Bounds on the spread of a 17a′ hole in HAsS

HAsS lies in the yz plane, with z pointing from As to S and H on the +y side. It has As–H = 1.56 Å, As–S = 2.06 Å and ∠HAsS = 101°. Ĥ is the Coulomb Hamiltonian of 8 electrons (42 more are frozen) in 8 orbitals: 17a′² 18a′² 6a″² 19a′² of Hartree–Fock (RHF) in cc-pVDZ, and the span of their 4 most occupied MP2 natural virtuals. Its rounded integrals define a finite-basis problem, not the continuum one. Energies are in eV, with totals counted from E(RHF) = −2632.268 Eh. The Fock levels are 17a′ −13.77 (42% on As), 18a′ −11.72, 6a″ −10.51 (63% on S), 19a′ −9.38 (72% on S), 7a″ 0.88 (60% on As), 20a′ 7.19 (57% on As), 21a′ 9.34 (47% on As) and 22a′ 16.87. Percentages are uncertified weights of orbitals on atoms and, below, of vectors in excitations i → a of the RHF determinant (only the largest are listed).

ψ is the lowest of 924 ¹A′ states (in Cs). An electron is suddenly removed from 17a′. Bound the probability F(t) that the ion is left less than t above ψ, from k Lanczos steps on the normalized hole state. Their diagonal and off-diagonal elements a_k and b_k are fixed by its first 2k energy moments (ψ comes from an untimed, verified diagonalization). Bounds are rounded outwards. Widths are taken from the printed bounds; other table entries, intermediate steps and diagnostics use unrounded values.

The 17a′ spin orbital has occupation 0.9890, and its hole spreads over 1204 ²A′ states with mean a₁ = 14.068, against Koopmans' 13.77. The variance, b₁² = 2.494², is 22% 6a″ 19a′ → 7a″, 9.6% 19a′² → 20a′ and 8.6% 18a′ 19a′ → 21a′. By Cantelli, F(10) ≤ 2.494²/(2.494² + 4.068²) ≈ 0.274 and F(22) ≥ 7.932²/(2.494² + 7.932²) > 0.909.

With a₂ = 25.959 and b₂ = 8.509, the orthonormal polynomials at t = 16 are p₁ = 1.932/2.494 = 0.7747 and p₂ = (−9.959×0.7747 − 2.494)/8.509 = −1.1998. So a line at 16 can hold at most 1/(1 + 0.7747² + 1.1998²) < 0.330. It does so when the Lanczos matrix is extended to 3×3 with the diagonal element 16 − 8.509×0.7747/(−1.1998) ≈ 21.5, which gives the rounded weights 0.6598 at 12.8, 0.3290 at 16 and 0.0112 at 32.7. By the Chebyshev–Markov–Stieltjes inequalities, its weight below t, without and with that line, encloses the true one: F(16) is in [0.659, 0.989]. No gap is needed.

The chain goes on with (a, b) = (34.7, 15.1), (38.8, 16.6), …, and 32 steps take 47 ms. The table bounds F(t), and its last row the most that any cell of a fine partition of the energy axis can hold:
t | k = 1 | k = 2 | k = 4 | k = 8 | k = 16 | k = 32
10 | [0, 0.274] | [0, 0.089] | [0, 0.027] | [0, 0.008] | [0, 0.004] | [0, 0.001]
12 | [0, 0.593] | [0, 0.355] | [0, 0.206] | [0, 0.177] | [0.002, 0.136] | [0.053, 0.054]
13 | [0, 0.846] | [0, 0.763] | [0, 0.716] | [0.004, 0.651] | [0.028, 0.494] | [0.053, 0.235]
14 | [0, 1] | [0.043, 0.982] | [0.186, 0.958] | [0.233, 0.947] | [0.369, 0.920] | [0.800, 0.829]
15 | [0.122, 1] | [0.411, 0.987] | [0.581, 0.971] | [0.647, 0.962] | [0.768, 0.940] | [0.821, 0.872]
16 | [0.374, 1] | [0.659, 0.989] | [0.743, 0.979] | [0.814, 0.968] | [0.855, 0.956] | [0.926, 0.935]
18 | [0.712, 1] | [0.840, 0.993] | [0.859, 0.988] | [0.907, 0.977] | [0.922, 0.972] | [0.940, 0.963]
22 | [0.909, 1] | [0.927, 0.999] | [0.939, 0.996] | [0.953, 0.991] | [0.964, 0.985] | [0.972, 0.979]
any one line | ≤ 1 | ≤ 0.98 | ≤ 0.93 | ≤ 0.83 | ≤ 0.79 | ≤ 0.61

Diagonalization (uncertified) finds the main lines 0.053 at 11.39 (78% 18a′ hole), 0.17 at 12.98 (66% 6a″ 19a′ → 7a″), 0.60 at 13.56 (58% 17a′ hole) and 0.11 at 15.22 (40% 6a″ 19a′ → 7a″). The widest interval left, at t = 13, is 0.02 eV from the line at 12.98. By k = 32, at least 39% of the 17a′ hole is provably outside its strongest line.

For each hole, the same bounds on F at a window's two ends bound the weight in it:
hole | occupation | a₁ | b₁ | k | heaviest Ritz line | window | weight in it
17a′ | 0.989 | 14.07 | 2.49 | 32 | 0.602 at 13.56 | 12 to 16 | [0.872, 0.882]
18a′ | 0.986 | 12.12 | 2.71 | 32 | 0.827 at 11.39 | 9 to 13 | [0.827, 0.922]
6a″ | 0.955 | 11.28 | 2.20 | 32 | 0.945 at 10.85 | 9 to 13 | [0.951, 0.953]
19a′ | 0.988 | 9.75 | 3.70 | 32 | 0.929 at 8.88 | 7 to 11 | [0.928, 0.929]